Classical Heisenberg spins on the pyrochlore lattice, with J₁, J₃ and J₃′

The infinite pyrochlore lattice has sites (0,0,0), (1,1,0), (1,0,1), (0,1,1), repeated with periods (2,2,0), (2,0,2) and (0,2,2), with metric R² = x² + y² + z². Each site has a classical unit vector S in three dimensions, and H = Σ J Sᵢ·Sⱼ, counting each pair once, with couplings labelled by symmetry class.

class | R² | example | pairs per site
1 | 2 | (0,0,0) to (1,1,0) | 3
3 | 8 | (0,0,0) to (−2,2,0), no site at its midpoint | 3
3′ | 8 | (0,0,0) to (2,2,0), a site at its midpoint | 3

Bound the ground-state energy per site, E₀, for (J₁, J₃, J₃′) = (−2, 1, 1), (4, 1, 1), (6, −1, 2) and (3, 1, −1).

Decimal bounds are rounded outwards (lower ones down, upper ones up). The field that saturates the spins is rounded up, and gaps come from the printed bounds.

The Luttinger–Tisza method relaxes |S| = 1 on every site to ⟨|S|²⟩ = 1 on average. The energy is then a quadratic form in Fourier modes, so E₀ ≥ min λ(k), where λ is the lowest eigenvalue of Λ = ½ Σ J e^(ik·r), summed over the separations r from one sublattice to another. Here k·r = ux + vy + wz, and the sublattices are those of (0,0,0), (0,1,1), (1,0,1) and (1,1,0). The nonzero upper entries are
Λ₁₁ = J₃(cos(2u−2w) + cos(2u−2v) + cos(2v−2w)) + J₃′(cos(2u+2v) + cos(2u+2w) + cos(2v+2w))
Λ₁₂ = J₁ cos(v+w)
Λ₁₃ = J₁ cos(u+w)
Λ₁₄ = J₁ cos(u+v)
Λ₂₂ = J₃(cos(2u+2v) + cos(2u+2w) + cos(2v−2w)) + J₃′(cos(2u−2w) + cos(2u−2v) + cos(2v+2w))
Λ₂₃ = J₁ cos(u−v)
Λ₂₄ = J₁ cos(u−w)
Λ₃₃ = J₃(cos(2u+2v) + cos(2u−2w) + cos(2v+2w)) + J₃′(cos(2u+2w) + cos(2u−2v) + cos(2v−2w))
Λ₃₄ = J₁ cos(v−w)
Λ₄₄ = J₃(cos(2u+2w) + cos(2u−2v) + cos(2v+2w)) + J₃′(cos(2u+2v) + cos(2u−2w) + cos(2v−2w))

Symmetric points of the zone, with some exact eigenvalues, are:
k₁ = (0°, 0°, 0°): 3J₃ + 3J₃′ − J₁ (×3), 3J₁ + 3J₃ + 3J₃′
k₂ = (90°, 0°, 0°): −J₁ − J₃ − J₃′ (×2), J₁ − J₃ − J₃′ (×2)
k₃ = (90°, 45°, 0°): −J₁ − J₃ − J₃′ (×2), J₁ − J₃ − J₃′ (×2)
k₄ = (45°, 45°, 45°): 3J₃ − 3J₃′, J₃′ − J₁ − J₃ (×2), 2J₁ − J₃ + J₃′

For (−2, 1, 1), in terms of each class's mean C = ⟨Sᵢ·Sⱼ⟩, the energy per site is E = −6C₁ + 3C₃ + 3C₃′ ≥ −12. A squared sum of the spins a, b, c, … of a cluster is never negative, and averaging it over the cluster's symmetry images constrains these means. Brackets give the classes of its pairs. Elaborate squares can do better than simple ones, but are listed only where they match the best bound from λ.
On the equilateral triangle a (0,0,0), b (−2,2,0), c (−2,0,2) [all pairs in class 3], ⟨|a + b + c|²⟩ = 3 + 6C₃, so L₁ = 1 + 2C₃ ≥ 0.
On the 6-site cluster a (0,0,0), b (1,1,0), c (2,2,0), d (1,0,1), e (0,1,1), f (2,0,2) [ab, ad, ae, bc, bd, be, de, df in class 1; bf, cd, ce, ef in a further class 2, with R² = 6; cf in 3; ac, af in 3′], ⟨|a − b + c − d + e + f|²⟩ = 6 − 8C₁ + 2C₃ + 4C₃′, so L₂ = 3 − 4C₁ + C₃ + 2C₃′ ≥ 0. So E + 21/4 = (3/4)L₁ + (3/2)L₂ ≥ 0.
In floating point, λ = 0, −4, −4, −4 at the symmetric points. The least found is −9/2, at k = (75°, 45°, 15°). A grid of N steps along each reciprocal period misses at most B(2π/N)²/8, where B sums bounds on Λ's second derivatives in those phases. With B = 27/2, the grids N = 8, 64 (refined only where needed, in interval arithmetic) have the least λ = −4.4966, −9/2, and so prove E₀ ≥ −5.6, −4.517, in 3 s.
Coplanar spins at azimuth k·r + φ on the site at r (one φ for each sublattice), with k = (75.5°, 0°, 0°), φ = (0°, 0°, 0°, 0°), all at polar angle 90° (as whenever none is given), have C = (0.500253, −0.249746, −0.249746) and E ≤ −4.4999. So −4.517 ≤ E₀ ≤ −4.4999. Relative to the size of the upper bound, the gaps were 167% (bonds), 17% (squares) and 0.38% (Luttinger–Tisza, all from the grid and rounding). The lower bound used only ⟨|S|²⟩ = 1, so it holds for every mode. The uniform mode has eigenvalue 0, so at magnetization M, E ≥ −4.517 + 4.517M², and a field h ≥ 9.04, which adds −hM, saturates the spins.

For (4, 1, 1), E = 12C₁ + 3C₃ + 3C₃′ ≥ −18.
On the regular tetrahedron a (0,0,0), b (1,1,0), c (1,0,1), d (0,1,1) [all pairs in class 1], ⟨|a + b + c + d|²⟩ = 4 + 12C₁, so L₃ = 1 + 3C₁ ≥ 0.
On the regular tetrahedron a (0,0,0), b (2,2,0), c (2,0,2), d (0,2,2) [bc, bd, cd in 3; ab, ac, ad in 3′], ⟨|a + b + c + d|²⟩ = 4 + 6C₃ + 6C₃′, so L₄ = 2 + 3C₃ + 3C₃′ ≥ 0. So E + 6 = 4L₃ + L₄ ≥ 0.
Here λ = 2, −6, −6, −4 at the symmetric points. The least found is −6, at k₂ and k₃.
Coplanar spins with k = (90°, 0°, 0°), φ = (0°, 180°, 180°, 0°) have C = (−1/3, −1/3, −1/3) and E = −6. So E₀ = −6. The gaps were 200% (bonds) and 0 (squares).

For (6, −1, 2), E = 18C₁ − 3C₃ + 6C₃′ ≥ −27.
On a (0,0,0), b (1,1,0), c (2,2,0), d (1,0,1), e (2,0,2), f (0,2,2) [ab, ad, bc, bd, de in 1; be, bf, cd, df in 2; ce, cf, ef in 3; ac, ae, af in 3′], ⟨|a + b + c + d + e − f|²⟩ = 6 + 10C₁ − 2C₃ + 2C₃′, so L₅ = 3 + 5C₁ − C₃ + C₃′ ≥ 0.
On (0,0,0), (2,2,0), (2,0,2) [bc in 3; ab, ac in 3′], ⟨|2a + b + c|²⟩ = 6 + 2C₃ + 8C₃′, so L₆ = 3 + C₃ + 4C₃′ ≥ 0. So E + 63/5 = (18/5)L₅ + (3/5)L₆ ≥ 0.
Here λ = −3, −7, −7, −9 at the symmetric points. The least found is −9, at k₄. With B = 63/2, the grids N = 8, 64, 8192 each have the least λ = −9, and so prove E₀ ≥ −11.5, −9.038, −9.0001, in 1 s.
Coplanar spins with k = (0°, 0°, 90°), φ = (0°, 0°, 180°, 180°) have C = (−1/3, −1/3, −1/3) and E = −7. Collinear spins, optimized in the 32-site cell with periods (4,4,0), (4,0,4), (0,4,4) (directions not listed), have C = (0, 1, −1) and E = −9. So −9.0001 ≤ E₀ ≤ −9. The gaps were 200% (bonds), 40% (squares) and 0.0011% (Luttinger–Tisza, all from the grid and rounding).

For (3, 1, −1), E = 9C₁ + 3C₃ − 3C₃′ ≥ −15.
On the sites of L₄, ⟨|b + c + d − a|²⟩ = 4 + 6C₃ − 6C₃′, so L₇ = 2 + 3C₃ − 3C₃′ ≥ 0. So E + 5 = 3L₃ + L₇ ≥ 0.
Here λ = −3, −3, −3, −5 at the symmetric points. The least found is −5, at k₄.
Collinear spins with k = (0°, 0°, 0°), φ = (0°, 180°, 0°, 180°) have C = (−1/3, 1, 1) and E = −3. Noncoplanar spins with k = (45°, 45°, 45°), φ = (0°, 0°, 120°, −120°) and polar angles (180°, 74.2°, 74.2°, 74.2°) have C = (−0.33054, 0.07414, 0.53707) and E ≤ −4.3636. Collinear spins with periods (2,0,2), (2,4,−2), (−2,4,2), pointing along [−1,0,0] at (0,0,0), (1,0,1), (0,2,2), (5,1,0), (4,1,1), (3,2,1), (2,3,1), (1,3,2); [1,0,0] at (1,1,0), (0,1,1), (4,0,0), (2,2,0), (3,3,0), (5,0,1), (1,2,3), (0,3,3), have C = (−1/3, −1/3, 1/3) and E = −5. So E₀ = −5. The gaps were 200% (bonds) and 0 (squares).